The one-dimensional soft-Coulomb model of [B–He]³⁺

Four electrons on a continuous line repel by w(r) = 1/√(r² + 0.5625), in atomic units. Fixed nuclei of charges 5 and 2 at x = −2.5 and 2.5 attract each with v(x) = −5/√((x + 2.5)² + 0.5625) − 2/√((x − 2.5)² + 0.5625). E is the lowest singlet, and E′ the lowest triplet. Nuclear repulsion is not included.

Bounds, including those on v and orbital energies, are rounded outwards (lower ones down, upper ones up). Gaps come from the printed numbers.

Cutting the line at ±10 with Neumann conditions can only lower E, and v ≥ −0.824 outside. With one, two, three or four electrons out there, their repulsion dropped and the rest bounded as below, the energy is at least −12.873 − 0.824 = −13.697, −10.362 − 2 × 0.824 = −12.010, −5.715 − 3 × 0.824 = −8.187 or −4 × 0.824 = −3.296. So a lower bound for |x| < 10 holds on the whole line, up to −13.697.

At the nuclei, v(−2.5) = −20/3 − 2/√25.5625 = −7.062 and v(2.5) = −5/√25.5625 − 8/3 = −3.656. Inside the cuts, orbitals 1 to 6 have energies of at least −5.715, −3.683, −2.941, −2.624, −2.100, −1.721. Dropping w gives E ≥ −2 × 5.715 − 2 × 3.683 = −18.796.

A preliminary trial state gives E ≤ −14.79. Bazley's inequality w ≥ P[P(w + c)⁻¹P]⁻¹P − c holds for any projection P and shift c > 0. If P keeps the orbital products with energy under the cutoff −14.79 + 6c, all others stay at or above −14.79, and a finite matrix gives the bound. Projected singly, the pairs in the orbitals (1,1,2,2), even or odd under exchange, would trade means for harmonic means:
pair | number | ⟨w⟩ | 1/⟨1/(w + 0.2)⟩ − 0.2
(1,1) even | 1 | 1.080 | 1.031
(1,2) odd | 3 | 0.863 − 0.119 ≈ 0.744 | 0.693
(1,2) even | 1 | 0.863 + 0.119 ≈ 0.982 | 0.904
(2,2) even | 1 | 0.814 | 0.695
First order is about −18.796 + 1.080 + 3 × 0.744 + 0.982 + 0.814 ≈ −13.688. The cutoff −13.59 keeps 91 singlets and gives −14.826. The best trial state's main configurations in the first eight orbitals have these uncertified weights.
orbitals | energy | in that matrix's lowest state | in the best trial state
(1,1,2,3) | −2 × 5.715 − 3.683 − 2.941 = −18.054 | 0.9133 | 0.9084
(1,1,2,4) | −2 × 5.715 − 3.683 − 2.624 = −17.737 | 0.0275 | 0.0271
(1,1,3,5) | −2 × 5.715 − 2.941 − 2.100 = −16.471 | 0.0138 | 0.0146
(1,1,3,6) | −2 × 5.715 − 2.941 − 1.721 = −16.092 | 0.0106 | 0.0115
(1,1,3,3) | −2 × 5.715 − 2 × 2.941 = −17.312 | 0.0100 | 0.0110
(1,2,3,4) | −5.715 − 3.683 − 2.941 − 2.624 = −14.963 | 0.0062 | 0.0077
(1,1,2,5) | −2 × 5.715 − 3.683 − 2.100 = −17.213 | 0.0078 | 0.0075
all others | – | 0.0108 | 0.0122

Rayleigh–Ritz with walls at ±10 gives upper bounds, and gaps are relative to w's effect, 4.00.
c | cutoff | Neumann states | lower | upper | gap | time
0.2 | −13.59 | 91 | −14.826 | −14.790 | 0.90% | 0.13 s
0.5 | −11.79 | 260 | −14.808 | −14.793 | 0.38% | 0.24 s
1 | −8.79 | 1163 | −14.7985 | −14.7945 | 0.10% | 1.3 s
So −14.7985 ≤ E ≤ −14.7945. Removing electrons in turn (the least spin is lowest, by Lieb–Mattis) leaves [B–He]⁴⁺ in [−12.8730, −12.8708], costing 1.9215 to 1.9277, then [B–He]⁵⁺ in [−10.36164, −10.36162], costing 2.50916 to 2.51138, then [B–He]⁶⁺ in [−5.71430, −5.71429], costing 4.64732 to 4.64735.

The same method encloses the other state.
state | bound without w (inside the cuts) | main orbitals and weight | lower | upper | minus E
lowest triplet | −18.054 | (1,1,2,3), 92% | −14.7946 | −14.7905 | [−0.0001, 0.0080]

Moving the two nuclei gives:
distance | nuclear repulsion | that plus E | E′ − E (≥ 0 by Lieb–Mattis)
4 | 10w(4) = 2.4572 | [−12.7862, −12.7787] | [0.0367, 0.0520]
4.5 | 10w(4.5) = 2.1920 | [−12.8001, −12.7921] | [0.0060, 0.0222]
5 | 10w(5) = 1.97787 | [−12.8207, −12.8166] | [0, 0.0080]
5.5 | 10w(5.5) = 1.8015 | [−12.8500, −12.8417] | [0, 0.0093]
6.5 | 10w(6.5) = 1.5283 | [−12.8959, −12.8868] | [0, 0.0102]
The total falls at each step outwards.